Sums of squares for the cluster chain in a field

Each site n ∈ ℤ has a spin ½, with Pauli matrices Xₙ, Yₙ, Zₙ, and

H = Σₙ [−XₙZₙ₊₁Xₙ₊₂ − 0.75 Zₙ].

Bound the ground-state energy per site, e, by writing H as a constant plus squares.

Bounds are rounded outwards (lower ones down, upper ones up). Gaps come from the printed numbers, unless stated otherwise.

Term by term, e ≥ −1.75. Anticommuting terms do better: (−X₁Z₂X₃ − 0.75Z₁)² = 1.5625, so e ≥ −1.25.

A square A†A has a nonnegative mean, and a Pauli string's lies in [−1, 1]. Write ≃ for equality once summed over translates.
A = 6 − 2Z₃ − 2Z₁Z₃ − 5X₃Z₄X₅ has A†A = 69 + 8Z₁ − 24Z₃ − 24Z₁Z₃ − 60X₃Z₄X₅ ≃ 69 − 16Z₁ − 24Z₁Z₃ − 60X₁Z₂X₃.
B = 12 − 5Z₁ − 5Z₃ + Z₁Z₂ − Z₂Z₃ + iX₁Y₃ − iY₁X₃ + 2Z₁Z₃ − 10X₁Z₂X₃ has B†B = 302 − 140Z₁ − 140Z₃ + 94Z₁Z₃ − 244X₁Z₂X₃ + 36Y₁Z₂Y₃ ≃ 302 − 280Z₁ + 94Z₁Z₃ − 244X₁Z₂X₃ + 36Y₁Z₂Y₃.
C = Z₁Z₂ − Z₂Z₃ + iX₁Y₃ − iY₁X₃ has C†C = 4 − 4Z₁Z₃ − 4X₁Z₂X₃ − 4Y₁Z₂Y₃.
The summand of H is then ≃ 0.0057 A†A + 0.00235 B†B + 0.021 C†C − 1.187 − 0.0008 Z₁ − 0.0001 Z₁Z₃ − 0.0006 X₁Z₂X₃ − 0.0006 Y₁Z₂Y₃, so e ≥ −1.187 − 0.0008 − 0.0001 − 0.0006 − 0.0006 = −1.1891.

Matrix-product states of bond dimension χ give e ≤ −1.140 (χ = 2), −1.143 (χ = 4) and −1.1464 (χ = 8 to 32). From its unrounded means, the best has ⟨A†A⟩ = 6.37, ⟨B†B⟩ = 1.9 and ⟨C†C⟩ = 0.026. With their weights these contribute 0.0363 + 0.0045 + 0.0005 = 0.0413 to its excess of about 0.0427 over −1.1891, and the leftover strings the rest. The best product state found has −0.9453, which puts the correlation energy at about 0.2011. Gaps to −1.1464 below are fractions of that.

A semidefinite program finds the best squares built from all strings, of limited length, in a window of sites, with leftover terms of H bounded by their size:

most factors | most sites spanned | window | strings | e ≥ | gap | time
1 | 1 | 4 | 13 | −1.75 | 300% | 0.02 s
1 | 1 | 12 | 37 | −1.75 | 300% | 0.02 s
2 | 2 | 4 | 40 | −1.25001 | 52% | 0.03 s
2 | 2 | 10 | 112 | −1.164 | 8.8% | 0.07 s
2 | 3 | 6 | 100 | −1.185 | 19% | 0.05 s
3 | 3 | 4 | 112 | −1.25001 | 52% | 0.05 s
3 | 3 | 6 | 208 | −1.185 | 19% | 0.2 s
2 | 3 | 10 | 184 | −1.164 | 8.8% | 0.2 s
3 | 3 | 8 | 304 | −1.165 | 9.2% | 0.5 s
3 | 3 | 12 | 496 | −1.1536 | 3.6% | 4 s
3 | 4 | 6 | 397 | −1.185 | 19% | 0.5 s
4 | 4 | 6 | 640 | −1.185 | 19% | 2 s

So −1.1536 ≤ e ≤ −1.1464. The lower bound comes from the row (3, 3, 12), by a separate certificate that is not printed. The row (2, 3, 10) falls from −1.164 to −1.174 when the squares may not use YₙXₙ₊₁ anywhere, −1.174 without XₙYₙ₊₁, −1.174 without XₙXₙ₊₁ and −1.171 without YₙYₙ₊₁. Dropping ZₙZₙ₊₁, YₙXₙ₊₂, XₙYₙ₊₂ or YₙYₙ₊₂ alone widens its unrounded gap by under 1%. Other strings, which it uses no more than these, were not tested.

uncertified mean | best row's optimum | trial state
XₙZₙ₊₁Xₙ₊₂ | 0.819 | 0.839
Zₙ | 0.446 | 0.409
ZₙZₙ₊₂ | 0.313 | 0.238
YₙZₙ₊₁Yₙ₊₂ | −0.139 | −0.084